Positive operators on two qubits: is AB + BA ≥ 0?

X, Y, Z are Pauli matrices, and a string is a product of them. Show that A and B are nonnegative, and decide whether AB + BA ≥ 0, as it would be for numbers.
  (a) A = 7 − 2X₁ − 4Z₂ − Z₁Z₂; B = 7 + 3Z₁ − 2Z₁X₂ − 3Z₁Z₂
  (b) A = 6 − 4X₁ + Z₂ + 3Z₁Z₂; B = 9 − 3Z₁ − 4Z₁X₂ − 4Z₁Z₂
  (c) A = 7 + 2X₁ − 4Z₂ + Z₁Z₂; B = 4 + 2Z₁ − Z₁X₂ + Z₁Z₂
  (d) A = 4 + X₁ − Z₂ − 2Z₁Z₂; B = 6 − Z₁ − 2Z₁X₂ + 4Z₁Z₂

Bounds are rounded outwards (lower ones down, upper ones up).

(a) A sum Σ aP of mutually anticommuting strings squares to Σ a², so it is at least −√(Σ a²). Splitting the terms into such groups,
  −2X₁ − Z₁Z₂ ≥ −√(4 + 1) = −√5
  −4Z₂ ≥ −4
and A ≥ 3 − √5 ≥ 0.76. Likewise
  −2Z₁X₂ − 3Z₁Z₂ ≥ −√(4 + 9) = −√13
  3Z₁ ≥ −3
and B ≥ 4 − √13 ≥ 0.39. If A and B commuted, that would settle it. But AB − BA = 12iY₁ − 8iY₁X₂ − 12iY₁Z₂ + 16iZ₁Y₂ + 4iY₂.

Anticommuting pairs drop out of the symmetric product: AB + BA = 104 − 28X₁ − 80Z₁Z₂ + 66Z₁ − 62Z₂ − 28Z₁X₂. The question is whether M = AB + BA = 104 + 2H is nonnegative, where H = −14X₁ − 40Z₁Z₂ + 33Z₁ − 31Z₂ − 14Z₁X₂.

Take the state (unnormalized, with Z = 1 on ↑):
  |↑↑⟩ + |↓↑⟩ − |↓↓⟩ on sites 1 and 2, with ⟨X₁⟩ = ⟨Z₁X₂⟩ = 2/3, ⟨Z₁⟩ = −1/3, ⟨Z₂⟩ = ⟨Z₁Z₂⟩ = 1/3
This gives ⟨H⟩ = −14·(2/3) − 40·(1/3) + 33·(−1/3) − 31·(1/3) − 14·(2/3) = −160/3 ≤ −53.3333. Then ⟨M⟩ = 104 + 2·(−160/3) = −8/3 ≤ −2.6666, so the inequality is false. M's least eigenvalue (uncertified) is about −3.204.

(b) Grouping the terms,
  −4X₁ + 3Z₁Z₂ ≥ −√(16 + 9) = −5
  Z₂ ≥ −1
and A ≥ 0. Likewise
  −4Z₁X₂ − 4Z₁Z₂ ≥ −√(16 + 16) = −4√2
  −3Z₁ ≥ −3
and B ≥ 6 − 4√2 ≥ 0.34. But AB − BA = −24iY₁ − 32iY₁X₂ − 32iY₁Z₂ − 8iZ₁Y₂ − 24iY₂.

Now AB + BA = 84 − 72X₁ − 44Z₁ − 48Z₁X₂. The question is whether M = AB + BA = 84 + 4H is nonnegative, where H = −18X₁ − 11Z₁ − 12Z₁X₂.

Take these blocks side by side:
  3|↑⟩ + |↓⟩ on site 1, with ⟨X₁⟩ = 3/5, ⟨Z₁⟩ = 4/5
  |↑⟩ + |↓⟩ on site 2, with ⟨X₂⟩ = 1
A term's mean is the product of its parts' means in the blocks. This gives ⟨H⟩ = −18·(3/5) − 11·(4/5) − 12·(4/5) = −146/5 = −29.2. Then ⟨M⟩ = 84 + 4·(−29.2) = −32.8, so the inequality is false. M's least eigenvalue is about −32.825.

(c) Grouping the terms,
  2X₁ + Z₁Z₂ ≥ −√(4 + 1) = −√5
  −4Z₂ ≥ −4
and A ≥ 3 − √5 ≥ 0.76. Likewise
  −Z₁X₂ + Z₁Z₂ ≥ −√(1 + 1) = −√2
  2Z₁ ≥ −2
and B ≥ 2 − √2 ≥ 0.58. But AB − BA = −8iY₁ + 4iY₁X₂ − 4iY₁Z₂ + 8iZ₁Y₂ − 2iY₂.

Now AB + BA = 58 + 16X₁ + 6Z₁Z₂ + 20Z₁ − 28Z₂ − 14Z₁X₂. The question is whether M = AB + BA = 58 + 2H is nonnegative, where H = 8X₁ + 3Z₁Z₂ + 10Z₁ − 14Z₂ − 7Z₁X₂.

Take the state:
  2|↑↑⟩ − 7|↓↑⟩ + |↓↓⟩ on sites 1 and 2, with ⟨X₁⟩ = −14/27, ⟨Z₁⟩ = −23/27, ⟨Z₂⟩ = 26/27, ⟨Z₁X₂⟩ = 7/27, ⟨Z₁Z₂⟩ = −22/27
This gives ⟨H⟩ = 8·(−14/27) + 3·(−22/27) + 10·(−23/27) − 14·(26/27) − 7·(7/27) = −821/27 ≤ −30.4074. Then ⟨M⟩ = 58 + 2·(−821/27) = −76/27 ≤ −2.8148, so the inequality is false. M's least eigenvalue is about −2.963.

(d) Grouping the terms,
  X₁ − 2Z₁Z₂ ≥ −√(1 + 4) = −√5
  −Z₂ ≥ −1
and A ≥ 3 − √5 ≥ 0.76. Likewise
  −2Z₁X₂ + 4Z₁Z₂ ≥ −√(4 + 16) = −2√5
  −Z₁ ≥ −1
and B ≥ 5 − 2√5 ≥ 0.52. But AB − BA = 2iY₁ + 4iY₁X₂ − 8iY₁Z₂ + 4iZ₁Y₂ + 8iY₂.

Now AB + BA = 32 + 12X₁ + 10Z₁Z₂ − 16Z₁ − 8Z₂ − 16Z₁X₂. The question is whether M = AB + BA = 32 + 2H is nonnegative, where H = 6X₁ + 5Z₁Z₂ − 8Z₁ − 4Z₂ − 8Z₁X₂.

Take the state:
  7|↑↑⟩ + 7|↑↓⟩ − 2|↓↑⟩ − |↓↓⟩ on sites 1 and 2, with ⟨X₁⟩ = −42/103, ⟨Z₁⟩ = 93/103, ⟨Z₂⟩ = 3/103, ⟨Z₁X₂⟩ = 94/103, ⟨Z₁Z₂⟩ = −3/103
This gives ⟨H⟩ = 6·(−42/103) + 5·(−3/103) − 8·(93/103) − 4·(3/103) − 8·(94/103) = −1775/103 ≤ −17.2330. Then ⟨M⟩ = 32 + 2·(−1775/103) = −254/103 ≤ −2.4660, so the inequality is false. M's least eigenvalue is about −2.535.